Replacing an exponential by a rational function for a Gaussian well in two dimensions

(a) A particle in two dimensions has H = −∇² + V with V = 4r² − 20e^(−r²) (ħ²/2m = 1). E₀ is its lowest energy. Enclose E₀ using only rational arithmetic for the lower bound.
(b) As in (a), with V = 4r² − 150e^(−r²).

Bounds are rounded outwards (lower ones down, upper ones up). Gaps and percentages come from the rounded numbers as printed.

(a) The ground state has no node, so work among radial states. Here ∇²ψ = ψ″ + ψ′/r, with weight r.

For real W(r), integrating ‖ψ′ + Wψ‖² by parts gives H = A†A + U, with A = d/dr + W and U = V + div W − W², where div W = W′ + W/r (it is enough to treat ψ that vanish near r = 0). As A†A ≥ 0, E₀ ≥ inf U, and a number lies under U if the difference can be written with no negative term. Cutting the series of e^(r²) makes the well deeper, so V may be replaced by a rational function under it.

With V ≥ 4r² − 20/(1 + r²) and W = 33r/(2(r² + 4)),
  div W − W² = −33(33r² − 16)/(4(r² + 4)²)
  (r² + 1)(r² + 4)²(U + 47/4) = 4r⁸ + 191r⁶/4 − 181r⁴/2 + 183r²/4 = (32761/732)r²(r² − 183/181)² + 4r⁸ + 548r⁶/183 ≥ 0
so E₀ ≥ −47/4 = −11.75.

With V ≥ 4r² − 20/(1 + r² + r⁴/2) and W = 89r/(5(r² + 4)),
  div W − W² = −89(89r² − 40)/(25(r² + 4)²)
  (r² + 4)²(r⁴ + 2r² + 2)(U + 278/25) = 4r¹⁰ + 1278r⁸/25 − 1741r⁶/25 + 194r⁴/5 − 178r²/25 + 16/25 = (r² − 1/2)²[(3249/100)(r² − 16/57)² + 4r⁶ + 2263r⁴/100] + 68r⁶/25 + 211r⁴/50 ≥ 0
so E₀ ≥ −278/25 = −11.12.

With V ≥ 4r² − 20/(1 + r² + r⁴/2 + r⁶/6) and W = 18r/(r² + 4),
  div W − W² = −36(3r − 2)(3r + 2)/(r² + 4)²
  (r² + 4)²(r⁶ + 3r⁴ + 6r² + 6)(U + 2219/200) = 4r¹² + 11019r¹⁰/200 − 3591r⁸/200 + 9037r⁶/100 + 7569r⁴/100 − 1458r²/25 + 228/25 = (r² − 1/4)²(4r⁸ + 11419r⁶/200 + 4137r⁴/400 + 294313r²/3200 + 11303/100) + 8(r² − 1/2)² + 22871r²/51200 + 89/1600 ≥ 0
so E₀ ≥ −2219/200 = −11.095.

Upper bound. With the true V, ψ = e^(−ar²/2) has ⟨H⟩ = a + 4/a − 20(a/(a + 1)), least near a = 4.12. For a = 4, E₀ ≤ 4 + 1 − 20(4/5) = −11.

So −11.095 ≤ E₀ ≤ −11.000, a gap of 2.3% of the kinetic energy (4.10). Numerically (uncertified) E₀ ≈ −11.0165. On the same scale the lower bounds −11.750, −11.120 and −11.095 miss it by 18%, 2.5% and 1.9%, and the upper by 0.40%.

(b) With V ≥ 4r² − 150/(1 + r²) and W = 23r/(r² + 2),
  div W − W² = −23(23r² − 4)/(r² + 2)²
  (r² + 1)(r² + 2)²(U + 763/6) = 4r⁸ + 883r⁶/6 − 67r⁴/6 − 11r²/3 + 2/3 = (r² − 1/6)²(4r⁴ + 297r²/2 + 24) + 128r⁴/9 + 5r²/24 ≥ 0
so E₀ ≥ −763/6 > −127.167.

With V ≥ 4r² − 150/(1 + r² + r⁴/2) and W = 24r/(r² + 2),
  div W − W² = −96(6r² − 1)/(r² + 2)²
  (r² + 2)²(r⁴ + 2r² + 2)(U + 380/3) = 4r¹⁰ + 452r⁸/3 + 240r⁶ + 1444r⁴/3 − 304r²/3 + 16/3 = (1444/3)(r² − 2/19)² + 4r¹⁰ + 452r⁸/3 + 240r⁶ ≥ 0
so E₀ ≥ −380/3 > −126.667.

Upper bound. With the true V, ψ = e^(−ar²/2) has ⟨H⟩ = a + 4/a − 150(a/(a + 1)), least near a = 11.4. For a = 23/2, E₀ ≤ 23/2 + 8/23 − 150(23/25) = −5803/46 < −126.152.

So −126.667 ≤ E₀ ≤ −126.152, a gap of 4.5% of the kinetic energy (11.4). Numerically (uncertified) E₀ ≈ −126.1621. On the same scale the lower bounds −127.167 and −126.667 miss it by 8.8% and 4.4%, and the upper by 0.089%.